Li²⁺ in a spherical cavity: hypervirial bounds

In atomic units, H = −½∇² − 3/r acts in the 3D continuum region r < 1.5, with ψ = 0 at r = 1.5. Use moments of the density to locate E, the second level with ℓ = 0, and its force on the wall at r = R = 1.5, meaning −∂E/∂R at fixed potential. Levels are counted within that sector.

Bounds, including intermediate ones, are rounded outwards (lower ones down, upper ones up). Gaps come from the printed numbers.

With r = 1.5x and e = 4.5E, u = r × (radial function) obeys −u″ + Qu = eu, where Q = −9/x. Let ∫u² dx = 1 and w = u′(1)². For g(0) = 0, the commutator with g∂ + ∂g gives ⟨Dg⟩ = g(1)w, where Dg = ½g‴ + 2(e − Q)g′ − Q′g. So
  g = x: w = 2e + 9⟨1/x⟩
  g = x²: w = 4e⟨x⟩ + 27
  g = x³: w = 6e⟨x²⟩ + 3 + 45⟨x⟩
  g = x⁴: w = 8e⟨x³⟩ + 12⟨x⟩ + 63⟨x²⟩
  g = x⁵: w = 10e⟨x⁴⟩ + 30⟨x²⟩ + 81⟨x³⟩
  g = x⁶: w = 12e⟨x⁵⟩ + 60⟨x³⟩ + 99⟨x⁴⟩
  g = x⁷: w = 14e⟨x⁶⟩ + 105⟨x⁴⟩ + 117⟨x⁵⟩
  g = x⁸: w = 16e⟨x⁷⟩ + 168⟨x⁵⟩ + 135⟨x⁶⟩
If Dg > 0 inside and g(1) ≤ 0, the two sides have opposite signs, so no level has that e. Dg is linear in e, so checking two energies excludes all between. The windows below are placed knowing the levels, from local-energy bounds.

g = x − 101x² + 851x³ − 3107x⁴ + 6457x⁵ − 8279x⁶ + 6515x⁷ − 2893x⁸ + 556x⁹ has g(1) = 0 and
  x·Dg = e(2x − 404x² + 5106x³ − 24856x⁴ + 64570x⁵ − 99348x⁶ + 91210x⁷ − 46288x⁸ + 10008x⁹) + 9 − 174x + 1011x² − 2031x³ + 26277x⁴ − 135546x⁵ + 276231x⁶ − 250443x⁷ + 85068x⁸.
At e = −12 that is 9 − 198x + 5859x² − 63303x³ + 324549x⁴ − 910386x⁵ + 1468407x⁶ − 1344963x⁷ + 640524x⁸ − 120096x⁹, which stays above 0.31 on 0 < x < 1, coming closest near x = 0.30.
At e = −6 that is 9 − 186x + 3435x² − 32667x³ + 175413x⁴ − 522966x⁵ + 872319x⁶ − 797703x⁷ + 362796x⁸ − 60048x⁹, which stays above 1.8 on 0 < x < 1, coming closest near x = 0.63.
This excludes −12 ≤ e ≤ −6.

g = x − 28x² + 165x³ − 395x⁴ + 463x⁵ − 268x⁶ + 62x⁷ has g(1) = 0 and
  x·Dg = e(2x − 112x² + 990x³ − 3160x⁴ + 4630x⁵ − 3216x⁶ + 868x⁷) + 9 − 261x + 2685x² − 10995x³ + 21423x⁴ − 20022x⁵ + 7254x⁶.
At e = −3 that is 9 − 267x + 3021x² − 13965x³ + 30903x⁴ − 33912x⁵ + 16902x⁶ − 2604x⁷, which stays above 0.1 on 0 < x < 1, coming closest near x = 0.45.
At e = 1 that is 9 − 259x + 2573x² − 10005x³ + 18263x⁴ − 15392x⁵ + 4038x⁶ + 868x⁷, which stays above 0.31 on 0 < x < 1, coming closest near x = 0.08.
This excludes −3 ≤ e ≤ 1.

g = −9x² + 114x³ − 559x⁴ + 1406x⁵ − 1991x⁶ + 1608x⁷ − 693x⁸ + 124x⁹ has g(1) = 0 and
  x·Dg = e(−36x² + 684x³ − 4472x⁴ + 14060x⁵ − 23892x⁶ + 22512x⁷ − 11088x⁸ + 2232x⁹) + 99x − 1578x² + 6963x³ − 5574x⁴ − 28269x⁵ + 71712x⁶ − 62307x⁷ + 18972x⁸.
At e = 24 that is 99x − 2442x² + 23379x³ − 112902x⁴ + 309171x⁵ − 501696x⁶ + 477981x⁷ − 247140x⁸ + 53568x⁹, which stays above 0.4x on 0 < x < 1, coming closest near x = 0.13.
At e = 29 that is 99x − 2622x² + 26799x³ − 135262x⁴ + 379471x⁵ − 621156x⁶ + 590541x⁷ − 302580x⁸ + 64728x⁹, which stays above 0.19x on 0 < x < 1, coming closest near x = 0.81.
This excludes 24 ≤ e ≤ 29.

Local-energy bounds show that the second level is the only one between e = 1 and 24, with the next Δ ≈ 46.1 higher. For each degree of g, linear programs extend chains of excluded windows inwards from those two values until the steps become small, each aimed part of the way to the known level and checked exactly. On what is left, any g with g(1) = 1 puts w between the extremes of Dg.
degree | new windows | e ≥ | e ≤ | gap/Δ | w ≥ | w ≤ | seconds
4 | 0 | 1 | 24 | 0.50 | 29 | 83 | 0.07
6 | 0 | 1 | 24 | 0.50 | 29 | 80 | 0.09
8 | 4 | 7 | 24 | 0.37 | 42 | 79 | 0.2
10 | 19 | 8.7 | 11.9 | 0.069 | 46.0 | 52.7 | 0.6
12 | 34 | 9.7 | 10.8 | 0.024 | 48.1 | 50.4 | 1
14 | 2 | 9.77 | 10.74 | 0.021 | 48.2 | 50.3 | 0.3
16 | 2 | 9.79 | 10.72 | 0.020 | 48.2 | 50.3 | 0.4
The best of these give 2.17 ≤ E ≤ 2.39, and the force w/(2R³) = w/6.75 lies between 7.14 and 7.46.

The eigenfunction has e ≈ 10.23, ⟨1/x⟩ ≈ 3.194, ⟨x⟩ ≈ 0.5426 and ⟨x²⟩ ≈ 0.3549 (uncertified), so the first relation reads w ≈ 20.46 + 28.75 ≈ 49.2.